The order of the low levels of two electrons on five charges 3/4 (centred square, R = 2.5 bohr)

Two electrons move in the continuum around fixed point charges: X(2), X(3), X(4) and X(5) go round a square, at a distance R from X(1) at its centre, where R = 2.5. In atomic units Ĥ = h₁ + h₂ + 1/r₁₂, with h = −∇²/2 − (3/4)/r_X(1) − (3/4)/r_X(2) − (3/4)/r_X(3) − (3/4)/r_X(4) − (3/4)/r_X(5). Energies omit the Coulomb energy among the centres, 4·(9/16)/2.5 + 4·(9/16)/3.536 + 2·(9/16)/5 ≈ 1.761. The point group is D4h, with X(1) at (0, 0, 0) and X(2) at (2.50, 0, 0) and the others placed by symmetry. Levels are numbered 1¹A₁g, 2¹A₁g, … in each sector. How much of their order can be proved?

Bounds are rounded outwards (lower ones down, upper ones up). Gaps come from the printed numbers.

The states of h below −0.329 are counted by the eigenvalues above 1 of its Birman–Schwinger kernel. Expanding that in 1425 Sturmians, with a bound on the rest, shows that eigenvalue number 29 is at most 0.973, so there are only 28: 5×a₁g + 5×eu + 2×b₁g + 3×a₂u + 2×b₂g + 2×eg + b₂u + b₁u. Gaussian orbitals |i⟩ approximate those, and 2×eu + 2×a₁g + b₂g + eg more allow for correlation. Bounds on their residuals prove h ≥ Σ eᵢ|i⟩⟨i| − 0.329(1 − P), where P projects on all 37. These are the main ones used below, with their radius about the centre of charge, their mean inverse distance from each kind of centre (which shows where they sit) and their e:

orbital | √⟨r²⟩ | ⟨1/r_X(1)⟩ | ⟨1/r_X(2)⟩ | e
1a₁g | 1.87 | 0.83 | 0.41 | −1.4694
1eu | 2.73 | 0.44 | 0.43 | −1.1165
1b₁g | 3.13 | 0.36 | 0.45 | −0.9094
2a₁g | 3.22 | 0.60 | 0.37 | −0.8666
1a₂u | 2.9 | 0.43 | 0.31 | −0.8638
1b₂g | 3.8 | 0.31 | 0.30 | −0.6839
1eg | 4.0 | 0.30 | 0.27 | −0.6196
3a₁g | 4.1 | 0.29 | 0.26 | −0.6166
2eu | 5.2 | 0.27 | 0.24 | −0.5583

Without repulsion a configuration has its bare energy, the sum of its e. A state with an electron outside P is only known to lie above −1.4694 − 0.329 = −1.7984, a ceiling on every bound from these orbitals. Bazley's projection restores part of the repulsion: by Cauchy–Schwarz, 1/r₁₂ is at least the operator that is (Q r₁₂ Q)⁻¹ on a set Q of configurations and 0 elsewhere, so that replacement lowers every level. Here Q holds all 1369 products, and the true Ĥ in the same space gives upper bounds (40 s). Each gap is relative to the level's distance below the one-electron ion at −1.469.

level | leading configuration (uncertified) | its bare energy | lower | upper | gap
1¹A₁g | (1a₁g)² 89% | −1.4694 − 1.4694 = −2.9388 | −2.490 | −2.476 | 1.4%
1³Eu | 1a₁g 1eu 97% | −1.4694 − 1.1165 = −2.5859 | −2.282 | −2.277 | 0.62%
1¹Eu | 1a₁g 1eu 91% | −1.4694 − 1.1165 = −2.5859 | −2.181 | −2.167 | 2.0%
1¹B₁g | 1a₁g 1b₁g 74% | −1.4694 − 0.9094 = −2.3788 | −2.092 | −2.083 | 1.5%
1³B₁g | 1a₁g 1b₁g 97% | −1.4694 − 0.9094 = −2.3788 | −2.077 | −2.065 | 2.0%
1³A₁g | 1a₁g 2a₁g 94% | −1.4694 − 0.8666 = −2.3360 | −2.038 | −2.030 | 1.4%
1³A₂u | 1a₁g 1a₂u 94% | −1.4694 − 0.8638 = −2.3332 | −2.031 | −2.022 | 1.6%
1¹A₂u | 1a₁g 1a₂u 84% | −1.4694 − 0.8638 = −2.3332 | −1.985 | −1.969 | 3.2%
2¹A₁g | 1a₁g 2a₁g 59% | −1.4694 − 0.8666 = −2.3360 | −1.971 | −1.949 | 4.6%
1¹B₂g | (1eu)² 72% | −1.1165 − 1.1165 = −2.2330 | −1.962 | −1.958 | 0.82%
1³A₂g | (1eu)² 97% | −1.1165 − 1.1165 = −2.2330 | −1.945 | −1.940 | 1.1%
1³B₂g | 1a₁g 1b₂g 92% | −1.4694 − 0.6839 = −2.1533 | −1.889 | −1.884 | 1.2%
3¹A₁g | (1eu)² 44% | −1.1165 − 1.1165 = −2.2330 | −1.880 | −1.873 | 1.7%
2¹B₁g | (1eu)² 59% | −1.1165 − 1.1165 = −2.2330 | −1.855 | −1.836 | 5.2%
2¹B₂g | 1a₁g 1b₂g 62% | −1.4694 − 0.6839 = −2.1533 | −1.853 | −1.843 | 2.7%
1¹Eg | 1a₁g 1eg 84% | −1.4694 − 0.6196 = −2.0890 | −1.845 | −1.839 | 1.6%
2³A₁g | 1a₁g 3a₁g 89% | −1.4694 − 0.6166 = −2.0860 | −1.845 | −1.836 | 2.5%
1³Eg | 1a₁g 1eg 90% | −1.4694 − 0.6196 = −2.0890 | −1.842 | −1.836 | 1.6%
4¹A₁g | 1a₁g 3a₁g 55% | −1.4694 − 0.6166 = −2.0860 | −1.828 | −1.814 | 4.1%
2³Eu | 1a₁g 2eu 87% | −1.4694 − 0.5583 = −2.0277 | −1.822 | −1.818 | 1.1%
2¹Eu | 1a₁g 2eu 74% | −1.4694 − 0.5583 = −2.0277 | −1.816 | −1.810 | 1.8%

The same calculation puts every other level at −1.799 or above, so exactly 9·1 + 3·2 + 6·3 + 3·6 = 51 states lie lower, counting each level's spin and spatial degeneracy. The proved order is 1¹A₁g < 1³Eu < 1¹Eu < 1¹B₁g < 1³B₁g < {1³A₁g, 1³A₂u} < {1¹A₂u, 2¹A₁g, 1¹B₂g} < 1³A₂g < 1³B₂g < 3¹A₁g < {2¹B₁g, 2¹B₂g, 1¹Eg, 2³A₁g, 1³Eg} < {4¹A₁g, 2³Eu, 2¹Eu}, with chains of overlapping enclosures in braces. Within braces, 1¹A₂u lies below 1¹B₂g; 2¹B₂g lies below 1³Eg; 2³Eu lies below 2¹Eu. Repulsion puts 1³B₂g below 2¹B₁g, although 1a₁g 1b₂g starts 0.0797 above (1eu)².

Separate Temple–Lehmann bounds with correlated Gaussians, listed only where they beat Bazley's and at least halve the gap, narrow 1¹A₁g to [−2.47884869, −2.47883873], 1³Eu to [−2.2779360, −2.2778906], 1¹Eu to [−2.1704524, −2.1703556] and 2¹A₁g to [−1.9582, −1.9543]. That sharpens the order to 1¹A₁g < 1³Eu < 1¹Eu < 1¹B₁g < 1³B₁g < {1³A₁g, 1³A₂u} < 1¹A₂u < {1¹B₂g, 2¹A₁g} < 1³A₂g < 1³B₂g < 3¹A₁g < {2¹B₁g, 2¹B₂g, 1¹Eg, 2³A₁g, 1³Eg} < {4¹A₁g, 2³Eu, 2¹Eu}. Within braces, 2¹B₂g lies below 1³Eg; 2³Eu lies below 2¹Eu.

Where one configuration makes up at least half of both a triplet and a singlet of the same symmetry, the best of these enclosures test Hund's rule. The means are those of the pure configuration in each spin:

configuration | levels | ⟨r₁₂⟩ | ⟨1/r₁₂⟩ | singlet − triplet | lower level
1a₁g 1eu | 1³Eu, 1¹Eu | 3.50, 2.64 | 0.327, 0.485 | [0.1074382, 0.1075804] | triplet
1a₁g 1b₁g | 1³B₁g, 1¹B₁g | 3.46, 3.35 | 0.328, 0.389 | [−0.027, −0.006] | singlet
1a₁g 2a₁g | 1³A₁g, 2¹A₁g | 3.51, 3.27 | 0.327, 0.477 | [0.0718, 0.0837] | triplet
1a₁g 1a₂u | 1³A₂u, 1¹A₂u | 3.47, 3.00 | 0.334, 0.428 | [0.037, 0.062] | triplet
1a₁g 1b₂g | 1³B₂g, 2¹B₂g | 3.95, 3.89 | 0.293, 0.323 | [0.031, 0.046] | triplet
1a₁g 3a₁g | 2³A₁g, 4¹A₁g | 4.28, 4.24 | 0.270, 0.287 | [0.008, 0.031] | triplet
1a₁g 1eg | 1³Eg, 1¹Eg | 4.15, 4.11 | 0.278, 0.297 | [−0.009, 0.003] | undecided
1a₁g 2eu | 2³Eu, 2¹Eu | 5.16, 5.12 | 0.232, 0.263 | [0.002, 0.012] | triplet